Building Bazley's bound for ¹Σ⁺, ³Σ⁺ and ³Π in two electrons on charges 3/2 and 5/4 at R = 0.8 bohr

Two electrons move in the continuum around fixed point charges: X(1) and X(2) are a distance R apart, where R = 0.8. In atomic units Ĥ = h₁ + h₂ + 1/r₁₂, with h = −∇²/2 − (3/2)/r_X(1) − (5/4)/r_X(2). Energies omit the Coulomb energy among the centres, (15/8)/0.8 ≈ 2.344. The point group is C∞v, of whose rotations about the z axis only multiples of 45° are used to sort the states. In each of the sectors ¹Σ⁺ (totally symmetric), ³Σ⁺ and ³Π (transforming like x), the levels are E₀ ≤ E₁ ≤ …, with each multiplet counted once. Which configurations carry the lower bound on E₀?

Bounds are rounded outwards (lower ones down, upper ones up). Gaps and percentages come from the printed numbers.

The states of h below −0.2 are counted by the eigenvalues above 1 of its Birman–Schwinger kernel. Expanding that in 1300 Sturmians, with a bound on the rest, shows that eigenvalue number 31 is at most 0.896, so there are only 30: 10×σ + 6×π + 3×δ + φ. Gaussian orbitals |i⟩ approximate those, and 4×σ + 3×π + δ more, marked °, allow for correlation. Bounds on their residuals prove h ≥ Σ eᵢ|i⟩⟨i| − 0.2(1 − P), where P projects on all 42. These are the main ones used below, with their radius about the centre of charge, their mean inverse distance from each kind of centre (which shows where they sit) and their e:

orbital | √⟨r²⟩ | ⟨1/r_X(1)⟩ | ⟨1/r_X(2)⟩ | e
1σ | 0.874 | 1.68 | 1.52 | −2.6677
2σ | 1.73 | 0.86 | 0.90 | −1.0882
1π | 2.13 | 0.62 | 0.61 | −0.8888
3σ | 2.82 | 0.53 | 0.50 | −0.7871
4σ | 4.5 | 0.35 | 0.36 | −0.4570
2π | 4.0 | 0.31 | 0.31 | −0.4232
3π | 5.1 | 0.28 | 0.28 | −0.4035
6σ | 5.9 | 0.26 | 0.25 | −0.3712
7σ | 8.4 | 0.19 | 0.19 | −0.2512
6π | 9.2 | 0.16 | 0.16 | −0.2294
10σ | 10 | 0.15 | 0.15 | −0.2153
11σ° | 5.0 | 0.48 | 0.49 | −0.0741
7π° | 5.6 | 0.38 | 0.38 | −0.0642
13σ° | 3.4 | 1.24 | 1.16 | 0.1380
9π° | 1.6 | 1.30 | 1.18 | 1.3137
14σ° | 1.3 | 2.26 | 2.07 | 1.6721

Without repulsion a configuration has its bare energy, the sum of its e. A state with an electron outside P is only known to lie above −2.6677 − 0.2 = −2.8677, a ceiling on every bound from these orbitals. Bazley's projection restores part of the repulsion: by Cauchy–Schwarz, 1/r₁₂ is at least the operator that is (Q r₁₂ Q)⁻¹ on a set Q of configurations and 0 elsewhere, so that replacement lowers every level. A bound is set either by an eigenvalue of the matrix inside Q or by something left outside. Q starts from the lowest configuration. Each later step adds the lowest one outside if that holds the bound down, and otherwise the one that gains most at that step. The first few give a certificate: with their bare energies D on a diagonal and a rounded matrix M ≥ Q r₁₂ Q, completing squares in D + M⁻¹ − x leaves as many negative ones as there are eigenvalues below x. That is done with the exact M⁻¹ and shown rounded, without terms under 0.0005, and rounding M and x can leave it a little below the table's row for the same configurations. The conclusions use each table's last row, and not these short certificates.

¹Σ⁺ has 14·15/2 (σ⊗σ) + 9·10/2 (π⊗π) + 4·5/2 (δ⊗δ) + 1·2/2 (φ⊗φ) = 161 configurations. From above, 256 correlated Gaussians give −4.2567, which leaves 1.0787 to recover from bare (1σ)².

added to Q | its bare energy | bound set by | E₀ ≥ | recovered
(1σ)² | −2.6677 − 2.6677 = −5.3354 | Q's matrix | −4.4396 | 83.0%
1σ 3σ | −2.6677 − 0.7871 = −3.4548 | Q's matrix | −4.4190 | 85.0%
1σ 13σ° | −2.6677 + 0.1380 = −2.5297 | Q's matrix | −4.3987 | 86.8%
1σ 6σ | −2.6677 − 0.3712 = −3.0389 | Q's matrix | −4.3883 | 87.8%
1σ 10σ | −2.6677 − 0.2153 = −2.8830 | Q's matrix | −4.3771 | 88.8%
(2σ)² | −1.0882 − 1.0882 = −2.1764 | Q's matrix | −4.3716 | 89.3%
1π 9π° | −0.8888 + 1.3137 = 0.4249 | Q's matrix | −4.3667 | 89.8%
all 161 |  | Q's matrix | −4.3066 | 95.4%

For the first three, with x = −4.401:

rows of M | rows of M⁻¹, to four decimals | diagonal of D + M⁻¹ − x
1.118  −0.307  −0.226 | 0.9520  0.1260  0.1134 | 0.0176
−0.307  2.720  −0.445 | 0.1260  0.3959  0.0856 | 1.3421
−0.226  −0.445  2.391 | 0.1134  0.0856  0.4449 | 2.3162

The quadratic form is about 2.316(v₃ + 0.049v₁ + 0.037v₂)² + 1.339(v₂ + 0.091v₁)² + 0.0009v₁². Outside Q nothing is below 1σ 2σ at −3.7559, so E₀ ≥ −4.401, against the table's −4.3987.

³Σ⁺ has 14·13/2 (σ⊗σ) + 9·8/2 (π⊗π) + 4·3/2 (δ⊗δ) = 133 configurations. From above, 256 correlated Gaussians give −3.1877, which leaves 0.5682 to recover from bare 1σ 2σ.

added to Q | its bare energy | bound set by | E₀ ≥ | recovered
1σ 2σ | −2.6677 − 1.0882 = −3.7559 | 1σ 3σ | −3.4548 | 53.0%
1σ 3σ | −2.6677 − 0.7871 = −3.4548 | Q's matrix | −3.2358 | 91.5%
2σ 3σ | −1.0882 − 0.7871 = −1.8753 | Q's matrix | −3.2288 | 92.8%
1σ 4σ | −2.6677 − 0.4570 = −3.1247 | Q's matrix | −3.2247 | 93.5%
1σ 11σ° | −2.6677 − 0.0741 = −2.7418 | Q's matrix | −3.2218 | 94.0%
1σ 14σ° | −2.6677 + 1.6721 = −0.9956 | Q's matrix | −3.2192 | 94.5%
1σ 7σ | −2.6677 − 0.2512 = −2.9189 | Q's matrix | −3.2165 | 94.9%
all 133 |  | Q's matrix | −3.1932 | 99.0%

For the first three, with x = −3.23:

rows of M | rows of M⁻¹, to four decimals | diagonal of D + M⁻¹ − x
1.923  −0.019  −0.320 | 0.5286  0.0041  0.0514 | 0.0027
−0.019  2.767  −0.026 | 0.0041  0.3615  0.0033 | 0.1367
−0.320  −0.026  3.293 | 0.0514  0.0033  0.3087 | 1.6634

The quadratic form is about 1.663(v₃ + 0.031v₁ + 0.002v₂)² + 0.137(v₂ + 0.029v₁)² + 0.0010v₁². Outside Q nothing is below 1σ 4σ at −3.1247, so E₀ ≥ −3.23, against the table's −3.2288.

³Π has 14·9 (σ⊗π) + 9·4 (π⊗δ) + 4·1 (δ⊗φ) = 166 configurations. From above, 256 correlated Gaussians give −3.0722, which leaves 0.4843 to recover from bare 1σ 1π.

added to Q | its bare energy | bound set by | E₀ ≥ | recovered
1σ 1π | −2.6677 − 0.8888 = −3.5565 | Q's matrix | −3.1029 | 93.7%
1π 3σ | −0.8888 − 0.7871 = −1.6759 | Q's matrix | −3.0987 | 94.5%
1σ 7π° | −2.6677 − 0.0642 = −2.7319 | Q's matrix | −3.0963 | 95.0%
1σ 9π° | −2.6677 + 1.3137 = −1.3540 | Q's matrix | −3.0945 | 95.4%
1σ 6π | −2.6677 − 0.2294 = −2.8971 | Q's matrix | −3.0927 | 95.8%
1σ 3π | −2.6677 − 0.4035 = −3.0712 | 1σ 2π | −3.0909 | 96.1%
1σ 2π | −2.6677 − 0.4232 = −3.0909 | Q's matrix | −3.0908 | 96.2%
all 166 |  | Q's matrix | −3.0754 | 99.3%

For the first three, with x = −3.1:

rows of M | rows of M⁻¹, to four decimals | diagonal of D + M⁻¹ − x
2.22  −0.30  −0.29 | 0.4593  0.0374  0.0289 | 0.0028
−0.30  3.65  0.04 | 0.0374  0.2770  0.0000 | 1.7011
−0.29  0.04  4.56 | 0.0289  0.0000  0.2211 | 0.5892

The quadratic form is about 1.701(v₂ + 0.022v₁)² + 0.589(v₃ + 0.049v₁)² + 0.0005v₁². Outside Q nothing is below 1σ 2π at −3.0909, so E₀ ≥ −3.1, against the table's −3.0963.

Taking out of the full Q every configuration with an orbital of one symmetry lowers the bounds by:

orbitals | ¹Σ⁺ | ³Σ⁺ | ³Π
σ | 1.0288 (to bare (1σ)²) | 0.5627 (to bare 1σ 2σ) | 0.4811 (to bare 1σ 1π)
π | 0.0342 | 0.0060 | 0.4811 (to bare 1σ 1π)
δ | 0.0007 | under 0.0001 | 0.0047
φ | under 0.0001 | unused | under 0.0001

The full bounds took 11 s. In the vector that attains each (uncertified), the slack comes from the projected repulsion and from replacing h by e. Those two parts reach from the unrounded bound up to that vector's own true energy, and so need not add up to the gap to the Gaussians' upper bound. That gap is also given relative to the ionization energy (the ion's ground energy, from a separate trial function, less this level's upper bound: −2.667 + 4.256 = 1.589 for ¹Σ⁺, −2.667 + 3.187 = 0.520 for ³Σ⁺, −2.667 + 3.072 = 0.405 for ³Π).

sector | leading weights | true − projected repulsion | ⟨h₁ + h₂⟩ − bare | gap
¹Σ⁺ | (1σ)² 0.970, 1σ 3σ 0.016, 1σ 13σ° 0.0050 | 1.0069 − 0.9564 = 0.0505 | 0.0072 | 0.0499 (3.1%)
³Σ⁺ | 1σ 2σ 0.930, 1σ 4σ 0.056, 1σ 11σ° 0.0041 | 0.5148 − 0.5100 = 0.0048 | 0.0024 | 0.0055 (1.1%)
³Π | 1σ 1π 0.889, 1σ 3π 0.099, 1σ 7π° 0.0047 | 0.4235 − 0.4207 = 0.0028 | 0.0016 | 0.0032 (0.79%)